Certified bond orders and charges of s-indacene in the Hubbard model

The molecule is C₁₂H₈, with the SMILES C1=CC2=CC3=CC=CC3=CC2=C1. Its 12 carbons, numbered in that order, have one π orbital each, and the 14 bonds are 1–2–…–12, 1–12, 3–11 and 5–9. The Hamiltonian is H = −t Σ hᵢⱼ + U Σ nᵢ↑nᵢ↓, where hᵢⱼ = Σσ (c†ᵢσ cⱼσ + h.c.) hops along a bond. Here t = 1 and U = 3, so energies are in units of t.

Consider the lowest state of this finite lattice model with 12 π electrons and total spin S = Sᶻ = 0, or the equal mixture if there are several. We bound its expectation values of 11 local operators X, such as h₁₂, n₁, n₂↑n₂↓ and S₁·S₂. A bond's order is ⟨hᵢⱼ⟩/2.

Bounds are rounded outwards (lower ones down, upper ones up). Ratios and percentages come from the printed numbers.

The Hückel levels are −2.438, −2, −1.303, −1.139, −0.618 (twice), 0, 0.820, 1.618 (twice), 1.757 and 2.303, so 12 free electrons close a shell below a gap of 0.618. A Lanczos vector of spin 0 over 853,776 determinants shows that the lowest singlet has ⟨H⟩ ≤ −8.9342, against −7.5099 for the best determinant found, a correlation energy of 1.4243. So that singlet's ⟨X⟩ lies between the least and greatest values over all moments that obey its ceiling on ⟨H⟩, make ⟨A†B⟩ a positive semidefinite matrix, and have ⟨A†Z⟩ = 0 for Z = Σnᵢ − 12 and the total Sᶻ and S⁺. They are also invariant under spin rotations and the four permutations of the atoms that preserve H. A and B run over 1, cᵢσ, nᵢ, nᵢ↑nᵢ↓, cᵢ↑cᵢ↓ and the spins Sᵢ and the families below, together with adjoints, spin-rotated images and i ↔ j.

level | added | moments | ⟨H⟩ ≥ | room under the ceiling | room/correlation energy | seconds for all X
1 | nᵢ↓cᵢ↑ on the 12 atoms | 202 | −10.2238 | 1.2896 | 91% | 2.2
2 | Sᶻᵢcⱼ↑ + S⁻ᵢcⱼ↓ on the 14 bonds | 439 | −9.5802 | 0.6460 | 45% | 6.6
3 | Sᶻᵢcₖ↑ + S⁻ᵢcₖ↓ on the 20 pairs i, k two bonds apart; c†ᵢσ cⱼσ′ and cᵢσ cⱼσ′ on the 14 bonds; nᵢcⱼ↑ on the 14 bonds | 1842 | −9.3152 | 0.3810 | 27% | 150
4 | stationarity conditions, ⟨[H, A†B]⟩ = 0, true of any eigenstate, for A and B of the form cᵢ↑ or nᵢ↓cᵢ↑ | 1882 | −9.3121 | 0.3779 | 27% | 150

Each end of each interval on ⟨X⟩ has its own verified certificate.

X | free electrons | level 1 | level 2 | level 3 | level 4 | symmetry-averaged trial state
h₁₂ | 1.317 | [0.44, 1.42] | [0.65, 1.38] | [0.755, 1.326] | [0.851, 1.260] | 1.143
h₂₃ | 1.083 | [0.21, 1.58] | [0.39, 1.42] | [0.498, 1.334] | [0.578, 1.245] | 0.844
h₃₄ | 1.190 | [0.34, 1.40] | [0.63, 1.36] | [0.761, 1.318] | [0.840, 1.242] | 1.113
h₃,₁₁ | 0.936 | [−0.18, 1.63] | [0.09, 1.44] | [0.201, 1.321] | [0.320, 1.197] | 0.932
h₁₂ − h₂₃ | 0.234 | [−0.92, 1.11] | [−0.62, 0.86] | [−0.452, 0.721] | [−0.300, 0.600] | 0.299
n₁ | 1.109 | [0.56, 1.46] | [0.70, 1.34] | [0.770, 1.258] | [0.901, 1.120] | 1.031
n₄ | 0.776 | [0.52, 1.43] | [0.62, 1.29] | [0.703, 1.219] | [0.832, 1.089] | 0.947
n₂↑n₂↓ | 0.227 | [0.00, 0.33] | [0.02, 0.27] | [0.039, 0.237] | [0.077, 0.198] | 0.121
n₃↑n₃↓ | 0.306 | [0.01, 0.36] | [0.04, 0.31] | [0.066, 0.276] | [0.107, 0.234] | 0.181
S₁·S₂ | −0.163 | [−0.71, 0.71] | [−0.50, −0.06] | [−0.405, −0.117] | [−0.375, −0.130] | −0.288
S₂·S₃ | −0.110 | [−0.68, 0.68] | [−0.48, 0.06] | [−0.407, 0.006] | [−0.379, −0.004] | −0.139

Level 4 proves that the interaction lowers ⟨n₂↑n₂↓⟩. No level proves that bond 1–2 has a higher order than 2–3, that the interaction lowers ⟨S₁·S₂⟩, that atom 1 has a negative π charge or that atom 4 has a positive π charge, as in the trial state. Subtracting level 4's intervals of h₁₂ and h₂₃ would give [−0.394, 0.682], 1.20 times as wide as bounding the difference itself. Stationarity narrows the intervals by 9% for S₂·S₃ up to 55% for n₁.

A worse trial state raises the ceiling. At level 3 the interval for h₂₃ then grows like this:

ceiling raised by | room | interval | width/√room
0 | 0.3810 | [0.498, 1.334] | 1.4
0.4 | 0.7810 | [0.315, 1.484] | 1.3
1 | 1.3810 | [0.117, 1.629] | 1.3
6 | 6.3810 | [−0.793, 1.995] | 1.1

From the first row to the third, the width goes as the room to the power 0.46, near the ½ expected if the least energy at fixed ⟨X⟩ is quadratic in ⟨X⟩.